Cutting a nine-site piece of the triangular lattice into fragments: lower bounds in the Hubbard model

The sites, with one orbital each, lie on a triangular grid:

 1   2   3   4
   5       6   7
         8   9

The 13 nearest-neighbour bonds are 1–2–3–4, 6–7, 8–9, 1–5, 2–5, 3–6, 4–6, 4–7, 6–8, 6–9 and 7–9. The Hamiltonian is H = −t Σ hᵢⱼ + U Σ nᵢ↑nᵢ↓, where hᵢⱼ = Σσ (c†ᵢσ cⱼσ + h.c.) hops along a bond. Here t = 1 and U = 3, so energies are in units of t.

We bound E₀, the lowest energy of this finite lattice model with seven electrons, using interacting pieces of at most six sites.

Bounds are rounded outwards (lower ones down, upper ones up, after a tiny safety margin that can shift even round values), unless marked “about”. Gaps and percentages come from the printed numbers.

From above, the best determinant found gives −9.238 and a Lanczos vector of spin 1/2 over 10,584 determinants gives E₀ ≤ −10.003, with a hopping energy of −12.2. For a lower bound, put xᵢ = nᵢ − 1 and qᵢ = xᵢ²/2. Since Σxᵢ = −2, the on-site terms equal 3Σqᵢ − 3, and any multiple μ(Σxᵢ + 2) can be subtracted. If H is cut into pieces, E₀ is at least the sum of their lowest eigenvalues, each taken over all electron numbers N and spins S (Anderson's bound).

Start with the bonds. Each term is shared equally among those of the 13 pieces that contain it. Here μ = −3, which leaves a constant of 3. Like pieces share a row.

piece | how many | N, S | energy ≥
−h₁₂ + (3/2)q₁ + q₂ + (3/2)x₁ + x₂ | 3 | 1, 1/2 | −1.633
−h₁₅ + (3/2)(q₁ + q₅) + (3/2)(x₁ + x₅) | 1 | 1, 1/2 | −1.751
−h₂₃ + q₂ + q₃ + x₂ + x₃ | 4 | 2, 0 | −1.562
−h₃₆ + q₃ + 0.6q₆ + x₃ + 0.6x₆ | 4 | 2, 0 | −1.666
−h₆₈ + 0.6q₆ + 1.5q₈ + 0.6x₆ + 1.5x₈ | 1 | 2, 0 | −1.660

So E₀ ≥ 3 − 3×1.633 − 1.751 − 4×1.562 − 4×1.666 − 1.660 = −18.222. The pieces' ground states disagree: ⟨q₈⟩ is 0.217 in {6, 8} but 0.281 in {8, 9} (the symmetry-averaged trial state has 0.149). Moving a little of a term to the piece where it contributes the higher energy raises the sum.

The next table tunes the shares, then adds a free-electron piece that spans the whole graph (its minimum is −Σ|one-electron levels|), and then lets overlapping pieces trade terms Sᵢ·Sⱼ, xᵢxⱼ and longer hops that cancel in the sum. Each entry has its own tuned μ. A piece that lies inside a larger one is dropped.

pieces | how many | sites in each | equal | tuned | free piece | trades | gap/hopping energy | seconds
bonds | 13 | 2 | −18.206 | −17.934 | −12.066 | −12.066 | 17% | 1.2
stars (a site and its neighbours) | 3 | 4–6 | −10.983 | −10.226 | −10.226 | −10.220 | 1.8% | 3.0
connected triples | 18 | 3 | −14.973 | −13.489 | −11.647 | −11.176 | 9.6% | 2.2
connected sets of four | 22 | 4 | −13.756 | −10.892 | −10.685 | −10.503 | 4.1% | 6.5

For the stars, the three steps remove 77%, 0% and 1% of the equal shares' gap. Without the free piece, the tuned bonds and connected triples do worse than simply dropping U, which gives about −13.00.

Here is a whole certificate on the stars, with the shares from the column “tuned” rounded. Here μ = −0.95, which leaves a constant of −1.1. A piece's slack is its mean in the trial state less its bound.

piece | copies | N, S | energy ≥ | slack
−(h₁₂ + h₁₅ + h₂₅) − 0.9h₂₃ + 3(q₁ + q₂ + q₅) − 0.05q₃ + 0.95(x₁ + x₂ + x₅) + 0.25x₃ | 1 | 4, 0 | −3.261 | 0.080
−0.1(h₂₃ + h₃₆) − 0.15h₃₄ + 0.7q₃ + 0.1q₄ + 0.1x₃ | 1 | tie, 3 to 5 electrons | −0.263 | 0.064
−0.85h₃₄ − 0.9h₃₆ − (h₄₆ + h₄₇ + h₆₇ + h₆₈ + h₆₉ + h₇₉ + h₈₉) + 2.35q₃ + 2.9q₄ + 3(q₆ + q₇ + q₈ + q₉) + 0.6x₃ + 0.95(x₄ + x₆ + x₇ + x₈ + x₉) | 1 | 5, 1/2 | −5.620 | 0.096

So E₀ ≥ −1.1 − 3.261 − 0.263 − 5.620 = −10.244. The slacks add up to 0.240, which is this certificate's gap up to rounding, and 40% of that lies in the piece on {3, 4, 6, 7, 8, 9}. The best entry in the table of all the cuts gives −10.220 ≤ E₀ ≤ −10.003.